Moment hierarchy for a compass–Heisenberg-type model on a 2/5-depleted body-centred cubic lattice, K = (−1, −1), J = −0.3

Spins 1/2 with Pauli matrices σ = (X, Y, Z) sit on an infinite body-centred cubic lattice with 2/5 of its sites removed. Its 3D cell has three sites (A, B1, B2), and B2(−1,0,0) is B2 shifted by (−1,0,0) cells. Each cell's seven bonds form two symmetry classes:
class 1, K₁ = −1: x-bonds A–B2, A–B2(−1,0,0), A–B2(−1,−1,0); y-bonds A–B1, A–B1(−1,0,0), A–B1(0,1,0) (making sheets)
class 2, K₂ = −1: z-bond B1–B2(0,0,1) (making dimers)
H = Σ K σᵞᵢσᵞⱼ + J Σ σᵢ·σⱼ counts each bond once, with J = −0.3. Here γ is the bond's own axis. Bound the ground-state energy per site, e.

Bounds and proved ranges are rounded outwards (lower ends down, upper ends up). Gaps and percentages come from the printed numbers.

Let k₁, k₂ be the means of ⟨σᵞσᵞ⟩ over each class and c₁, c₂ those of ⟨σ·σ⟩ over each class. Then e = −2k₁ − (1/3)k₂ − 0.6 c₁ − 0.1 c₂. A symmetry that permutes the bonds' axes permutes X, Y and Z with them, by a rotation that includes time reversal if the permutation is odd. One bond is diagonal in Bell states, with levels 1.9, 0.7, −1.3, −1.3. Term by term, e ≥ −(7/3) × 1.3 > −3.0334.

Any state bounds e from above. These repeat a unit along the given cell vectors, perhaps with commuting or disjoint gates on top, so that interval arithmetic can evaluate them on the infinite lattice.
optimized unit | repeated by | e ≤
three unentangled spins | (1,0,0) (0,1,0) (0,0,1) | −1.9383
three spins with 7 commuting gates exp(−iθSᶻSᶻ), one a bond, in local axes | (1,0,0) (0,1,0) (0,0,1) | −1.9804
one 15-site cluster | (2,1,0) (1,−1,1) (0,1,1) | −1.9573
one 15-site cluster joined by two 4-site, one 3-site and two 2-site gates | (2,1,0) (1,−1,1) (0,1,1) | −1.9823

The matrix ⟨P†Q⟩ over any list of operators is positive semidefinite in every state. A ground state averaged over symmetries keeps its energy, so entries can be equated under translations and 12 point operations, and many vanish or coincide by spin symmetries and time reversal. Optimizing over the remaining entries, or moments, is a semidefinite program, whose dual certificate is verified in interval arithmetic. Lists are centred on A and B1, with 1 included, and reach is the sum of an operator's sites' distances from the centre, in bonds. For example, with A, B2, B1, B2(−1,0,0) as sites 0 to 3, the matrix's real part includes
P \ Q | X₀ | X₁ | X₂ | iZ₀Y₂ | iZ₀Y₃
X₀ | 1 | k₁ | ⟨X₀X₂⟩ | k₁ | ⟨X₀X₂⟩
X₁ | k₁ | 1 | ⟨X₁X₂⟩ | 0 | 0
X₂ | ⟨X₀X₂⟩ | ⟨X₁X₂⟩ | 1 | −⟨Z₀Z₂⟩ | 0
iZ₀Y₂ | k₁ | 0 | −⟨Z₀Z₂⟩ | 1 | ⟨Y₂Y₃⟩
iZ₀Y₃ | ⟨X₀X₂⟩ | 0 | 0 | ⟨Y₂Y₃⟩ | 1

rung | operators added (how many at each centre) | moments | e ≥ | relative gap to −1.9823 | uncertified k₁, k₂, c₁, c₂ | seconds
1 | X, Y, Z to reach 1 (21+15); H's own bond strings to reach 1 (18+12) | 17 | −2.1655 | 9.2% | 0.69, 0.52, 0.88, 0.79 | <0.1
2 | X, Y, Z to reach 2 (57+60) | 68 | −2.1655 | 9.2% | 0.69, 0.52, 0.88, 0.79 | <0.1
3 | other Pauli strings on bonds to reach 1 (36+24) | 68 | −2.0528 | 3.6% | 0.66, 0.36, 0.90, 0.81 | <0.1
4 | products of spins two steps apart to reach 2 (243+189) | 700 | −2.0264 | 2.2% | 0.66, 0.34, 0.87, 0.75 | 0.5
5 | three-spin products to reach 2 (405+162) | 700 | −2.0159 | 1.7% | 0.66, 0.31, 0.87, 0.73 | 0.6
6 | H's own bond strings to reach 3 (72+66); other Pauli strings on bonds to reach 3 (144+132); three-spin products to reach 3 (891+648) | 2449 | −1.9977 | 0.78% | 0.66, 0.27, 0.87, 0.69 | 9
Three-spin products live on connected triples.

Starting from rung 5's −2.0159, each group of operators is either dropped or extended by one shell, and the extensions' gains were used to choose rung 6:
operators | e ≥ if dropped | next reach (how many) | moments | e ≥ if extended
X, Y, Z | −2.0159 | 3 (147+141) | 2290 | −2.0103
H's own bond strings | −2.0159 | 3 (72+66) | 1490 | −2.0124
other Pauli strings on bonds | −2.0159 | 3 (144+132) | 1719 | −2.0057
products of spins two steps apart | −2.0353 | not run | – | –
three-spin products | −2.0264 | 3 (891+648) | 2449 | −1.9980
Dropping products of spins two steps apart costs most, 0.0194 or 58% of that rung's gap. Of the extensions that were run, that of three-spin products gains most, 0.0179 or 53% of that rung's gap. Adding other Pauli strings on bonds gained 0.1127 at first, but none of that is lost by dropping them now.

Rung 6 raises the −3.0334 found by hand to −1.9977, with a separate certificate that isn't printed. So −1.9977 ≤ e ≤ −1.9823, which is 0.0440 to 0.0594 below the unentangled state's −1.9383. Diagonalizing 12 sites with periods (1,2,1) (1,0,1) (1,0,−1) gives an uncertified −1.9791, which the upper bound rules out for the infinite lattice. Minimizing and maximizing a mean under rung 5 and e ≤ −1.9823 bounds it too.
symmetry-averaged mean | rung 6, uncertified | best trial state | proved range
k₁ | 0.659 | 0.662 | 0.609 to 0.691
k₂ | 0.267 | 0.206 | 0.092 to 0.513
c₁ | 0.868 | 0.869 | not run
c₂ | 0.692 | 0.674 | 0.331 to 0.906

At other values of J, rung 5 and a state with commuting gates, its repeating unit and angles chosen afresh for each row, give these bounds, beside the rung's uncertified means:
J | e ≥ | e ≤ | relative gap | k₁ | k₂ | c₁ | c₂
−0.9 | −3.2915 | −3.2566 | 1.1% | 0.62 | 0.18 | 0.96 | 0.90
−0.7 | −2.8527 | −2.8171 | 1.3% | 0.63 | 0.22 | 0.94 | 0.87
−0.5 | −2.4251 | −2.3888 | 1.5% | 0.64 | 0.26 | 0.91 | 0.81
−0.1 | −1.6412 | −1.6108 | 1.9% | 0.67 | 0.36 | 0.77 | 0.55
0.1 | −1.3481 | −1.3230 | 1.9% | 0.67 | 0.36 | 0.55 | 0.13
0.5 | −1.1667 | −1.1666 | 0.0086% | 0.33 | 0.33 | −0.33 | −0.33